A two-dimensional electron and a repulsive charge in a magnetic field: moment bounds

In effective atomic units H = ½(p + A)² + 1/r in the continuum plane, with A_φ = 5r and no spin. Enclose E, the lowest level that goes as e^(imφ) with m = −1.

Bounds are rounded outwards (lower ones down, upper ones up). Gaps and percentages come from the printed numbers.

The radial potential is 0.5/r² + 1/r − 5 + 12.5r². Without the charge, the lowest radial function is g = r exp(−2.5r²), at 5. Write E = 5 − b. Then b < 0, and g as a trial gives b ≥ −1.99 > −5.

The true radial function ψ is positive, so μⱼ = ∫rʲgψ dr are moments of a positive measure. Testing the equation against rʲg gives (b + 5j)μⱼ₊₁ = −μⱼ + ½j(j + 2)μⱼ₋₁. From μ₀ = 1,
  μ₁ = −1/b
  μ₂ = (−μ₁ + (3/2)μ₀)/(b + 5) = (2 + 3b)/[2b(5 + b)]
  μ₃ = (−μ₂ + 4μ₁)/(b + 10) = (−42 − 11b)/[2b(5 + b)(10 + b)]
  μ₄ = (−μ₃ + (15/2)μ₂)/(b + 15) = (384 + 502b + 45b²)/[4b(5 + b)(10 + b)(15 + b)]
  μ₅ = (−μ₄ + 12μ₃)/(b + 20) = (−15504 − 5470b − 309b²)/[4b(5 + b)(10 + b)(15 + b)(20 + b)]
  μ₆ = (−μ₅ + (35/2)μ₄)/(b + 25) = (299808 + 375780b + 49688b² + 1575b³)/[8b(5 + b)(10 + b)(15 + b)(20 + b)(25 + b)]

So every Hankel determinant of the moments is positive. Each is cleared of positive factors here, and solved within the interval left so far.
  μ₀μ₂ − μ₁²: −10 + 3b² > 0, so b ≤ −1.8257.
  μ₁μ₃ − μ₂²: 380 + 70b − 80b² − 9b³ > 0, so b ≥ −1.9716.
  3×3, from μ₀ to μ₄: −24000 + 47000b + 38500b² − 6600b³ − 7590b⁴ − 1211b⁵ − 54b⁶ > 0, so b ≤ −1.9154.
  3×3, from μ₁ to μ₅: 131508000 + 87252000b − 8627800b² − 17291000b³ − 5170740b⁴ − 679638b⁵ − 41045b⁶ − 918b⁷ > 0, so b ≥ −1.9217.
  4×4, from μ₀ to μ₆: 7025076000000 + 7684632000000b − 736738200000b² − 3561416200000b³ − 1150662020000b⁴ + 192094296000b⁵ + 191570757000b⁶ + 49947950200b⁷ + 6918351600b⁸ + 566731620b⁹ + 27479427b¹⁰ + 727896b¹¹ + 8100b¹² > 0, so b ≤ −1.9192.

To illustrate, take b a little off the final result. At b = −1.94, μ₁ to μ₅ are 0.515464, 0.321744, 0.215895, 0.168238 and 0.134136, and the matrix from μ₁ has pivots 0.515, 0.0151 and −0.031. At b = −1.9, μ₁ to μ₄ are 0.526316, 0.314092, 0.221132 and 0.162943, and the matrix from μ₀ has pivots 1.00, 0.0371 and −0.020. So both are excluded.

Exact root isolation continues this, with abs(b) taken at the last upper bound:
last moment | degree in b | b ≥ | b ≤ | gap/abs(b) | seconds
μ₂ | 2 | −1.99 | −1.82 | 0.089 | <0.001
μ₃ | 3 | −1.98 | −1.82 | 0.083 | 0.001
μ₄ | 6 | −1.972 | −1.915 | 0.030 | 0.002
μ₅ | 7 | −1.9217 | −1.9154 | 0.0033 | 0.002
μ₆ | 12 | −1.9217 | −1.9192 | 0.0013 | 0.004
μ₇ | 14 | −1.91963 | −1.91928 | 1.8e-4 | 0.007
μ₈ | 20 | −1.91963 | −1.91949 | 7.3e-5 | 0.01
μ₉ | 22 | −1.919522 | −1.919499 | 1.2e-5 | 0.01
μ₁₀ | 30 | −1.9195213 | −1.9195135 | 4.1e-6 | 0.03
μ₁₁ | 33 | −1.9195150 | −1.9195135 | 7.8e-7 | 0.04
So 6.9195135 ≤ E ≤ 6.9195150. First-order theory gives b ≈ −√5·Γ(3/2)/Γ(2) ≈ −1.9817, which overstates the repulsion by 3.2%.